Blume–Capel model on the strained honeycomb lattice, with J₁, J₂, h and D

The infinite strained honeycomb lattice has sites (0,0), (0,2), repeated with periods (1,3) and (−1,3), with metric R² = 4x² + y². Each site has a spin S = 0 or ±1, and H = Σ J SᵢSⱼ + Σ D Sᵢ² − Σ h Sᵢ, counting each pair once, with couplings labelled by symmetry class.

class | R² | example | pairs per site
1 | 4 | (0,0) to (0,2) | 1/2
2 | 5 | (1,−1) to (0,0) | 1

Bound the ground-state energy per site, E₀, for (J₁, J₂, h, D) = (−3, 2, 4, 2), (−3, 3, 1, 2), (5, −2, 2, 1) and (−4, −3, 1, 2).

With spatial averages M = ⟨S⟩, Q = ⟨S²⟩ and C = ⟨SᵢSⱼ⟩, the energy per site is E = (1/2)J₁C₁ + J₂C₂ − hM + DQ. An inequality that holds in every state of a small cluster can be averaged over all the cluster's symmetry images. That makes it a linear constraint on these moments in any configuration, periodic or not. Below, a, b, c, … are the values on a cluster's sites, in order, and brackets give the classes of their pairs. Each step adds a constraint that the last optimum violates, and minimizes E again. The steps were picked from a wider search, with the final certificate known.

For (−3, 2, 4, 2), E = −4M + 2Q − (3/2)C₁ + 2C₂. Term by term, E ≥ −15/2 at the moments (M, Q, C₁, C₂) = (1, 0, 1, −1).
On the site a (0,0), the integer N = a has ⟨N⟩ = M and ⟨N²⟩ = Q, so N(N−1) ≥ 0 gives L₁ = −M + Q ≥ 0. It was −1 at the last optimum; now linear programming gives E ≥ −11/2 at (1, 1, 1, −1).
On (1,−1), (0,0) [in class 2], (a+b)(a+b−1) ≥ 0 gives L₂ = −M + Q + C₂ ≥ 0. It was −1; now E ≥ −7/2 at (1, 1, 1, 0).
On the sites of L₂, (a+b−1)(a+b−2) ≥ 0 gives L₃ = 1 − 3M + Q + C₂ ≥ 0. It was −1; now E ≥ −5/2 at (1/2, 1/2, 1, 0).
On (0,0), (0,2) [in class 1], (a−b)(a−b−1) ≥ 0 gives L₄ = Q − C₁ ≥ 0. It was −1/2, but (1/2, 1, 1, −1/2) still reaches −5/2.
On the sites of L₂, −a − b + ab ≥ −1 in all 3² states, so L₅ = 1 − 2M + C₂ ≥ 0. It was −1/2; now E ≥ −7/4 at (1/2, 1/2, 1/2, 0).
The certificate is E + 7/4 = (1/4)L₁ + (1/4)L₂ + (3/2)L₄ + (7/4)L₅, in which no term is negative. From above, a search of periodic cells suggests S = +1 where x ≡ 0 mod 2; otherwise S = 0 (4-site cell). Per cell SᵢSⱼ sums to 1 over 2 and 0 over 4 pairs, which matches the optimum, so E₀ = −7/4.
Relative to the ordering energy (a uniformly random configuration’s energy minus this one’s), 4/3 + 7/4 = 37/12, the gap went 186%, 122%, 57%, 24%, 24%, 0, and dropping one constraint reopens it to 8.1% (L₂), 24% (L₄) or 24% (L₅). Dropping just L₁ costs nothing. For general couplings the multipliers are (J₁ − 4J₂ + 2h + 2D)/4 on L₁, (J₁ + 4J₂ − 2h + 2D)/4 on L₂, −J₁/2 on L₄ and (2h − J₁ − 2D)/4 on L₅. Varying h alone, the proof holds for 7/2 ≤ h ≤ 9/2. Below 7/2 the structure is beaten by S = −1 where x ≡ 0 mod 2; otherwise S = +1 (4-site cell), with moments (0, 1, 1, −1). Above 9/2 it is beaten by S = +1 everywhere, with moments (1, 1, 1, 1).

For (−3, 3, 1, 2), E = −M + 2Q − (3/2)C₁ + 3C₂. With L₁ to L₅, E ≥ −5/2 at (0, 1, 1, −1).
The certificate is E + 5/2 = L₂ + L₄ + (1/2)(1 − C₁) + 2(1 + C₂). Take S = −1 where x ≡ 0 mod 2; otherwise S = +1 (4-site cell). Per cell SᵢSⱼ sums to 2 over 2 and −4 over 4 pairs, which matches the optimum, so E₀ = −5/2.
Relative to the ordering energy, 4/3 + 5/2 = 23/6, dropping one constraint reopens the gap to 13% (L₂) or 26% (L₄). As M = −L₂ + L₄ − (1 − C₁) + (1 + C₂), any configuration within ε of E₀ has −2ε ≤ M ≤ ε.

For (5, −2, 2, 1), E = −2M + Q + (5/2)C₁ − 2C₂. With L₁ to L₅, E ≥ −11/2 at (1, 1, −1, 1).
On the sites of L₄, (a+b)(a+b−1) ≥ 0 gives L₆ = −M + Q + C₁ ≥ 0. It was −1; now E ≥ −7/2 at (0, 1, −1, 1).
The certificate is E + 7/2 = 2L₆ + (1 − Q) + (1/2)(1 + C₁) + 2(1 − C₂). Take S = −1 where y ≡ 0, 5 mod 6; otherwise S = +1 (4-site cell). Per cell SᵢSⱼ sums to −2 over 2 and 4 over 4 pairs, which matches the optimum, so E₀ = −7/2.
Relative to the ordering energy, 2/3 + 7/2 = 25/6, the gap went 48%, 0, and dropping one constraint reopens it to 48% (L₆). For general couplings the multipliers are h on L₆, h − D on (1 − Q), (J₁ − 2h)/2 on (1 + C₁) and −J₂ on (1 − C₂). Varying h alone, the proof holds for 1 ≤ h ≤ 5/2.

For (−4, −3, 1, 2), E = −M + 2Q − 2C₁ − 3C₂. With L₁ to L₆, E ≥ −4 at (1, 1, 1, 1).
The certificate is E + 4 = L₁ + L₄ + (1 − C₁) + 3(1 − C₂). Take S = +1 everywhere. Per cell SᵢSⱼ sums to 1 over 1 and 2 over 2 pairs, which matches the optimum, so E₀ = −4.
Relative to the ordering energy, 4/3 + 4 = 16/3, dropping one constraint reopens the gap to 19% (L₄). Dropping just L₁ costs nothing. As M = 1 − L₁ + L₄ − (1 − C₁), and M ≤ 1 always, any configuration within ε of E₀ has 1 − ε ≤ M ≤ 1.

The searches whose results were kept took 0.1 s.